Band bottom of a rhombohedral array of quantum dots with space group R3̄m

A particle in the infinite continuum has H = −∇²/(4π²) + V. The cell is spanned by two unit vectors 120° apart and a perpendicular one of length 3, with extra translations (2/3, 1/3, 1/3) and (1/3, 2/3, 2/3). With centres in fractional coordinates, V = −0.6 in a ball of radius 0.33 centred at (0, 0, 0); and V = 0 elsewhere. Bound its least energy E₀.

Bounds are rounded outwards (lower ones down, upper ones up), and each term in a sum's upper bound is rounded up. Percentage widths come from the printed numbers.

The balls fill f = 3×(4π/3)×0.33³/(3×√3/2) ≈ 0.17382 of the cell. So ⟨V⟩ ≈ −0.104292, its variance is σ² ≈ 0.05170, and −0.6 ≤ E₀ ≤ −0.1042. Wave vectors are listed in the reciprocal basis, so exp(2πi G·r) is periodic for integers G = (h, j, l) with j + l − h divisible by 3, and |G|² = (4/3)[h² + hj + j² + (1/12)l²]. The ground state is periodic, and every wave but the constant has kinetic energy t = |G|² ≥ 1. Temple's bound is ⟨V⟩ − σ²/(1 − 0.6 − ⟨V⟩) ≥ −0.207. Capping all those t at 1 lowers H to 1 + V minus the projector on the constant. So E is a lower bound if 1 + V − E is positive, with harmonic mean at least 1. At E = −0.1799 that mean is 1/(0.17382/0.5799 + 0.82618/1.1799) ≈ 1.00005.

The Fourier coefficients are V(G) = V f F S, where F = 3(sin x − x cos x)/x³ at x = 2π|G| × radius, and S is the mean of exp(−2πi G·r) over the centres. Let w sum |V(G)|² over a set of equivalent G, so that by Parseval the w total σ². Off the constant, H ≥ t − 0.6, so by the Schur complement any E below 0.4 with Σ w/(t − 0.6 − E) ≤ ⟨V⟩ − E is a lower bound. Try E = −0.1487, with F and w calculated from unrounded values:

G | count | t | x | F | S | w | w/(t − 0.4513) ≤
(0, 0, 3) | 2 | 1 | 2.07 | 0.631 | 1 | 0.0086638 | 0.01579
(1, 0, 1) | 6 | 13/9 | 2.49 | 0.502 | 1 | 0.01644 | 0.01656
(0, 1, 2) | 6 | 16/9 | 2.76 | 0.417 | 1 | 0.01136 | 0.00857
(1, 0, 4) | 6 | 28/9 | 3.66 | 0.165 | 1 | 0.00177 | 0.00067
(1, 1, 0) | 6 | 4 | 4.15 | 0.058 | 1 | 0.000219 | 0.00007
(0, 0, 6) | 2 | 4 | 4.15 | 0.058 | 1 | 7.31×10⁻⁵ | 0.00003
(0, 1, 5) | 6 | 37/9 | 4.20 | 0.047 | 1 | 0.000146 | 0.00004
(1, 1, 3) | 12 | 5 | 4.64 | −0.019 | 1 | 4.92×10⁻⁵ | 0.00002

The remaining 0.01298, or 25% of σ², has t ≥ 49/9 and adds at most 0.00260. The total, 0.04435, is under ⟨V⟩ − E ≥ 0.04440, so E₀ ≥ −0.1487, which beats −0.1799.

In real space, cut out a ball of radius 0.5 around each dot, with a free (Neumann) wall, which can only lower the energy. These don't overlap, and H ≥ 0 between them. At E = −0.2031 the radial solution sin(qr)/r has q ≈ 3.9584, no node, and u′/u ≈ −1.9581 at r = 0.33. The outer solution, with decay rate 2.8316 and no slope at the wall, has the lower value −1.9583 there. Joined, they make a positive u with Hu ≥ Eu, so E₀ ≥ −0.2031, which is no better than −0.1487.

Now keep all waves below t = Λ, and write [g] for a function's matrix in them. Schur's bound subtracts ([V²] − [V]²)/(Λ − 0.6 − E) from [V]. Capping the kinetic energy at Λ replaces [V] by [1/(Λ + V − E)]⁻¹ − Λ + E, since a positive g is at least [1/g]⁻¹. Either way, E is a lower bound if t plus that matrix has no eigenvalue below E.

waves | Λ | Ritz (upper) | Schur | capped | width/(⟨V⟩ − E₀) | time
1 | 1 | −0.104 | −0.192 | −0.180 | 217% | 4 ms
15 | 28/9 | −0.1366 | −0.1451 | −0.1440 | 21% | 5 ms
53 | 52/9 | −0.1383 | −0.1414 | −0.1413 | 8.6% | 9 ms
139 | 12 | −0.13902 | −0.13993 | −0.13990 | 2.5% | 27 ms
405 | 208/9 | −0.13920 | −0.13953 | −0.13952 | 0.92% | 0.2 s
1009 | 385/9 | −0.13925 | −0.13939 | −0.13939 | 0.40% | 2.2 s

So −0.13939 ≤ E₀ ≤ −0.13925. The table's percentages take ⟨V⟩ − E₀ as 0.034958. From 139 waves on, the width falls about as Λ^−1.4. The Ritz state has kinetic energy 0.043, and 30% of its weight in the balls, which fill 17%.

Second-order perturbation theory has Σw/t ≈ 0.00866 + 0.01138 + 0.00639 + 0.00057 + 0.00005 + 0.00002 + 0.00004 + 0.00001, plus at most 0.00239. Its energy, in [−0.1339, −0.1314], is provably too high.

At other strengths:

V scaled by | ⟨V⟩ | capped, one wave | E₀ from 405 waves
−1 | 0.1043 | 0.0680 | [0.08158, 0.08179]
0.25 | −0.0261 | −0.0297 | [−0.02794, −0.02791]
1 | −0.1043 | −0.1799 | [−0.13952, −0.13920]
4 | −0.4172 | −1.6525 | [−1.1837, −1.1779]